Ising model on the honeycomb lattice, with J₁, J₂, J₃, Y and h

The infinite honeycomb lattice consists of the integer points (x, y) with x − y not divisible by 3, with metric R² = x² + xy + y². Each site has a spin σ = ±1, and H = Σ J σᵢσⱼ + Σ Y σᵢσⱼσₖσₗ − Σ h σᵢ, counting each pair once, with couplings labelled by symmetry class. Y acts on every image of the centred triangle (1,−1), (1,0), (2,0), (0,1) (1 per site).

class | R² | example | pairs per site
1 | 1 | (1,0) to (0,1) | 3/2
2 | 3 | (2,0) to (0,1) | 3
3 | 4 | (−1,0) to (1,0) | 3/2

Bound the ground-state energy per site, E₀, for (J₁, J₂, J₃, Y, h) = (4, 3, 4, −1, 7), (10, 9, 7, −4, 68), (12, 3, −2, 1, 15), (8, 2, 1, −1, 19) and (5, 1, −1, 1, 2).

With spatial averages M = ⟨σ⟩, C = ⟨σᵢσⱼ⟩ and U = ⟨σᵢσⱼσₖσₗ⟩, the energy per site is E = (3/2)J₁C₁ + 3J₂C₂ + (3/2)J₃C₃ + YU − hM. An inequality that holds in every state of a small cluster can be averaged over all the cluster's symmetry images. That makes it a linear constraint on these moments in any configuration, periodic or not. Below, a, b, c, … are the values on a cluster's sites, in order, and brackets give the classes of their pairs. Each step adds a constraint that the last optimum violates, and minimizes E again. The steps were picked from a wider search, with the final certificate known.

For (4, 3, 4, −1, 7), E = −7M + 6C₁ + 9C₂ + 6C₃ − U. Term by term, E ≥ −29 at the moments (M, C₁, C₂, C₃, U) = (1, −1, −1, −1, 1).
On the pair a (−1,0), b (1,0) [in class 3], L₁ = ⟨(1−a)(1−b)⟩ = 1 − 2M + C₃ ≥ 0. It was −2 at the last optimum; now linear programming gives E ≥ −22 at (0, −1, −1, −1, 1).
On the equilateral triangle a (2,0), b (0,1), c (1,2) [all pairs in class 2], ⟨(a+b+c)²⟩ = 3 + 6C₂ ≥ 1, as the sum is odd, so L₂ = 1 + 3C₂ ≥ 0. It was −2; now E ≥ −16 at (0, −1, −1/3, −1, 1).
On (−1,0), (1,0), (0,1) [bc in class 1; ac in 2; ab in 3], (a+b+c)² ≥ 1 gives L₃ = 1 + C₁ + C₂ + C₃ ≥ 0. It was −4/3; now E ≥ −38/3 at (2/3, −1, −1/3, 1/3, 1).
On (1,0), (0,1) [in class 1], L₄ = ⟨(1−a)(1−b)⟩ = 1 − 2M + C₁ ≥ 0. It was −4/3; now E ≥ −31/3 at (1/3, −1/3, −1/3, −1/3, 1).
On the rectangle a (0,−1), b (−1,0), c (1,0), d (0,1) [ab, cd in 1; ac, bd in 2; ad, bc in 3], ⟨(a+b+c+d−1)²⟩ = 5 − 8M + 4C₁ + 4C₂ + 4C₃ ≥ 1, so L₅ = 1 − 2M + C₁ + C₂ + C₃ ≥ 0. It was −2/3; now E ≥ −8 at (0, −1, −1/3, 1/3, 1).
On the centred triangle a (1,−1), b (1,0), c (2,0), d (0,1) [ab, bc, bd in 1; ac, ad, cd in 2], ⟨(a+b+c+d−1)²⟩ = 5 − 8M + 6C₁ + 6C₂ ≥ 1, so L₆ = 2 − 4M + 3C₁ + 3C₂ ≥ 0. It was −2, but (0, −1/3, −1/3, −1/3, 1) still reaches −8.
On a (1,0), b (2,0), c (0,1), d (2,1), e (0,2) [ab, ac, bd, ce in 1; ad, ae, bc, de in 2; be, cd in 3], ⟨(a+b+c+d+e)²⟩ = 5 + 8C₁ + 8C₂ + 4C₃ ≥ 1, so L₇ = 1 + 2C₁ + 2C₂ + C₃ ≥ 0. It was −2/3, but (0, 1/3, −1/3, −1, 1) still reaches −8.
On the centred triangle a (1,−1), b (1,0), c (2,0), d (0,1) [ab, bc, bd in 1; ac, ad, cd in 2; abcd in U], ⟨(1−a)(1+b)(1−c)(1−d) + (1+a)(1−b)(1+c)(1+d)⟩ = 2 − 6C₁ + 6C₂ − 2U, so L₈ = 1 − 3C₁ + 3C₂ − U ≥ 0. It was −2; now E ≥ −7 at (0, 0, 0, −1, 1).
The certificate is E + 7 = (7/2)L₅ + 2L₇ + (1/2)L₈ + (1/2)(1 + C₃) + (1/2)(1 − U), in which no term is negative. From above, a search of periodic cells suggests σ = −1 only at (1,0), (0,1), (0,2), (1,3), with periods (2,2), (−2,4) (8-site 2×2 cell). Per cell 6 of 12, 12 of 24 and 12 of 12 pairs are antiparallel, which matches the optimum, so E₀ = −7.
Relative to the ordering energy (a uniformly random configuration’s energy minus this one’s), 7, the gap went 314%, 214%, 129%, 81%, 48%, 14%, 14%, 14%, 0, and dropping one constraint reopens it to 10% (L₅), 14% (L₇) or 14% (L₈). For general couplings the multipliers are h/2 on L₅, (3J₁ + 6J₂ − 2h)/8 on L₇, (2J₂ − J₁)/4 on L₈, (12J₃ − 3J₁ − 6J₂ − 2h)/8 on (1 + C₃) and (J₁ − 2J₂ − 4Y)/4 on (1 − U). Varying h alone, the proof holds for 0 ≤ h ≤ 9.

For (10, 9, 7, −4, 68), E = −68M + 15C₁ + 27C₂ + (21/2)C₃ − 4U. With L₁ to L₈, E ≥ −155/4 at (3/4, 1/2, −1/6, 1/2, −1).
On (2,0), (0,1) [in class 2], L₉ = ⟨(1−a)(1−b)⟩ = 1 − 2M + C₂ ≥ 0. It was −2/3; now E ≥ −38 at (1/2, 0, 0, 0, 1).
On the centred triangle a (1,−1), b (1,0), c (2,0), d (0,1), add these lines, whose means follow the arrows:
  −2(a + b + c + d) → −8M
  ab + bc + bd → 3C₁
  ac + ad + cd → 3C₂
  −abcd → −U
Over 2⁴ states the least sum is −3, so L₁₀ = 3 − 8M + 3C₁ + 3C₂ − U ≥ 0. It was −2; now E ≥ −309/10 at (2/5, 1/5, −1/5, −1/5, −1/5).
On the regular hexagon a (1,0), b (2,0), c (0,1), d (2,1), e (0,2), f (1,2) [ab, ac, bd, ce, df, ef in 1; ad, ae, bc, bf, cf, de in 2; af, be, cd in 3], ⟨(a+b+c+d+e+f−3)²⟩ = 15 − 36M + 12C₁ + 12C₂ + 6C₃ ≥ 1, so L₁₁ = 7 − 18M + 6C₁ + 6C₂ + 3C₃ ≥ 0. It was −4/5; now E ≥ −29 at (1/2, 1/3, 0, 0, 0).
The certificate is E + 29 = (27/8)L₁ + (15/8)L₈ + (3/4)L₉ + (17/8)L₁₀ + (19/8)L₁₁. Take σ = −1 only at (0,1), (0,2), with periods (2,2), (−2,4) (8-site 2×2 cell). Per cell 4 of 12, 12 of 24 and 6 of 12 pairs are antiparallel, which matches the optimum, so E₀ = −29.
Relative to the ordering energy, 29, the gap went 34%, 31%, 6.6%, 0, and dropping one constraint reopens it to 16% (L₁), 8.6% (L₈), 1.7% (L₉), 9.8% (L₁₀) or 6.6% (L₁₁). For general couplings the multipliers are (3J₃ + 3h − 6J₁ − 18J₂ − 6Y)/8 on L₁, (6J₂ + 3J₃ − 2Y − h)/8 on L₈, (6Y + 3h − 6J₁ − 6J₂ − 9J₃)/4 on L₉, (h − 6J₂ − 3J₃ − 6Y)/8 on L₁₀ and (2J₁ + 6J₂ + 3J₃ + 2Y − h)/8 on L₁₁. Varying h alone, the proof holds for 67 ≤ h ≤ 83. Above 83 the structure is beaten by σ = −1 only at (1,0), with periods (3,0), (0,3) (6-site √3×√3 cell), with moments (2/3, 1/3, 1/3, 1/3, −1/3).

For (12, 3, −2, 1, 15), E = −15M + 18C₁ + 9C₂ − 3C₃ + U. With L₁ to L₁₁, E ≥ −19 at (0, −1, 1/3, 1, −1).
On (1,0), (2,0), (0,1) [ab, ac in 1; bc in 2], (a+b+c)² ≥ 1 gives L₁₂ = 1 + 2C₁ + C₂ ≥ 0. It was −2/3; now E ≥ −16 at (1/5, −3/5, 1/5, 1, −1).
On the sites of L₃, (b+c−a)² ≥ 1 gives L₁₃ = 1 + C₁ − C₂ − C₃ ≥ 0. It was −4/5; now E ≥ −68/5 at (1/5, −3/5, 1/5, 1/5, −1).
On the sites of L₈, ⟨(1−a)(1−b)(1−c)(1−d) + (1+a)(1+b)(1+c)(1+d)⟩ = 2 + 6C₁ + 6C₂ + 2U, so L₁₄ = 1 + 3C₁ + 3C₂ + U ≥ 0. It was −6/5; now E ≥ −62/5 at (1/5, −3/5, 1/5, 1/5, 1/5).
On a (1,−1), b (−1,0), c (1,0), d (2,0), e (0,1), f (−1,3), add:
  6b − 6(a + d + e) − 12c → −24M
  9(ac + cd + ce) → 27C₁
  3(ad + ae + de) − 6(ab + be) → −3C₂
  −12bc → −12C₃
  2(bf + df) − 4bd → 0, in a further class 5, with R² = 9
  −3acde → −3U
Over 2⁶ states the least sum is −23, so L₁₅ = 23 − 24M + 27C₁ − 3C₂ − 12C₃ − 3U ≥ 0. It was −8/5; now E ≥ −12 at (1/3, −1/3, 1/9, 5/9, −1/3).
The certificate is E + 12 = (3/2)L₄ + (3/4)L₁₀ + (5/2)L₁₄ + (1/4)L₁₅. Take σ = −1 only at (0,−1), (5,0), (0,1), (2,1), (1,3), (1,5), with periods (3,3), (−3,6) (18-site 3×3 cell). Per cell 18 of 27, 24 of 54 and 6 of 27 pairs are antiparallel, which matches the optimum, so E₀ = −12.
Relative to the ordering energy, 12, the gap went 58%, 33%, 13%, 3.3%, 0, and dropping one constraint reopens it to 2.4% (L₄), 13% (L₁₄) or 3.3% (L₁₅). Dropping just L₁₀ costs nothing. The simpler choice of σ = −1 only where 2x − 5y ≡ 1, 2, 5, 13, 16, 17 mod 24 (16-site cell) has moments (1/4, −1/2, 1/6, 1/6, 0), so the certificate's nonzero term is L₁₅ = 1, and it lies (1/4)·1 = 1/4 above the lower bound.

For (8, 2, 1, −1, 19), E = −19M + 12C₁ + 6C₂ + (3/2)C₃ − U. With L₁ to L₁₅, E ≥ −145/14 at (1/7, −5/7, 3/7, −3/7, 1).
On a (1,0), b (2,0), c (0,1), d (0,2) [ab, ac, cd in 1; ad, bc in 2; bd in 3], ⟨(a+b+c+d−1)²⟩ = 5 − 8M + 6C₁ + 4C₂ + 2C₃ ≥ 1, so L₁₆ = 2 − 4M + 3C₁ + 2C₂ + C₃ ≥ 0. It was −2/7; now E ≥ −333/34 at (3/17, −11/17, 23/51, −13/51, 1).
On a (2,−2), b (0,−1), c (1,−1), d (3,−1), e (1,0), f (2,0), g (−1,1), k (0,1), l (2,1), m (0,2), add:
  −(a + b + d + g + l + m) − 2(c + f + k) − 4e → −16M
  2(ac + bc + df + fl + gk + km) + ce + ef + ek → 15C₁
  ab + dl + gm − 2(ad + bg + lm) → −3C₂
  −(af + bk + cd + cg + fm + kl) → −6C₃
  −(abce + defl + egkm) → −3U
Over 2¹⁰ states the least sum is −13, so L₁₇ = 13 − 16M + 15C₁ − 3C₂ − 6C₃ − 3U ≥ 0. It was −40/17; now E ≥ −19/2 at (1/4, −1/2, 1/6, 1/6, 0).
The certificate is E + 19/2 = (3/2)L₄ + (5/8)L₁₀ + (9/4)L₁₆ + (1/8)L₁₇. Take σ = −1 only where 2x − 5y ≡ 1, 2, 5, 13, 16, 17 mod 24 (16-site cell). Per cell 18 of 24, 20 of 48 and 10 of 24 pairs are antiparallel, which matches the optimum, so E₀ = −19/2.
Relative to the ordering energy, 19/2, the gap went 9.0%, 3.1%, 0, and dropping one constraint reopens it to 2.6% (L₄), 7.2% (L₁₀), 8.6% (L₁₆) or 3.1% (L₁₇). The simpler choice of σ = −1 only where 4x − y ≡ 1, 8, 11, 14, 20 mod 21 (14-site √7×√7 cell) has moments (2/7, −3/7, 1/7, 1/7, −1/7), so the certificate's nonzero term is L₁₇ = 8/7, and it lies (1/8)·(8/7) = 1/7 above the lower bound.

For (5, 1, −1, 1, 2), E = −2M + (15/2)C₁ + 3C₂ − (3/2)C₃ + U. With L₁ to L₁₇, E ≥ −30/7 at (1/7, −5/7, 3/7, −1/7, −1/7).
On a cluster of 13 sites, optimized weights (not listed), checked on all 2¹³ states, give L₁₈ = 9 − 9M + 11C₁ − 2C₂ − 4C₃ − U ≥ 0. It was −2/7; now E ≥ −38/9 at (1/9, −7/9, 5/9, −1/3, −1/3).
The certificate is E + 38/9 = (7/18)L₁₂ + (11/18)L₁₃ + (11/9)L₁₄ + (2/9)L₁₈. Take σ = −1 only at (0,−4), (1,−3), (−1,−2), (2,−2), (−3,−1), (0,−1), (4,−1), (6,−1), (−5,0), (−2,0), (2,0), (7,0), (−4,1), (0,1), (3,1), (5,1), (−2,2), (1,2), (6,2), (−4,3), (−1,3), (2,3), (4,3), (−3,4), (0,4), (−2,5), (1,5), (−1,6), (0,7), (2,7), with periods (−5,10), (8,5) (70-site cell). Per cell 90 of 105, 56 of 210 and 64 of 105 pairs are antiparallel, and the moments are (1/7, −5/7, 7/15, −23/105, −9/35), so −38/9 ≤ E₀ ≤ −146/35. The gap, (7/18)·(4/105) + (11/18)·(4/105) + (2/9)·(2/35) = 16/315, comes from L₁₂ = 4/105, L₁₃ = 4/105 and L₁₈ = 2/35. The search did not close it.
Relative to the ordering energy, 146/35, the gap went 2.7%, 1.2%, and dropping one constraint widens it to 3.5% (L₁₂), 31% (L₁₃), 44% (L₁₄) or 2.7% (L₁₈). The simpler choice of σ = −1 only at (1,−3), (2,−2), (0,−1), (−2,0), (2,0), (4,0), (8,0), (−6,1), (0,1), (5,1), (−2,2), (1,2), (3,2), (−1,3), (4,3), (−3,4), (0,4), (2,4), (1,6), (1,8), with periods (5,5), (−5,10) (50-site 5×5 cell) has moments (1/5, −3/5, 9/25, 1/25, −7/25), so the certificate's nonzero term is L₁₂ = 4/25, and it lies (7/18)·(4/25) = 14/225 above the lower bound.

The searches whose results were kept took 3 s.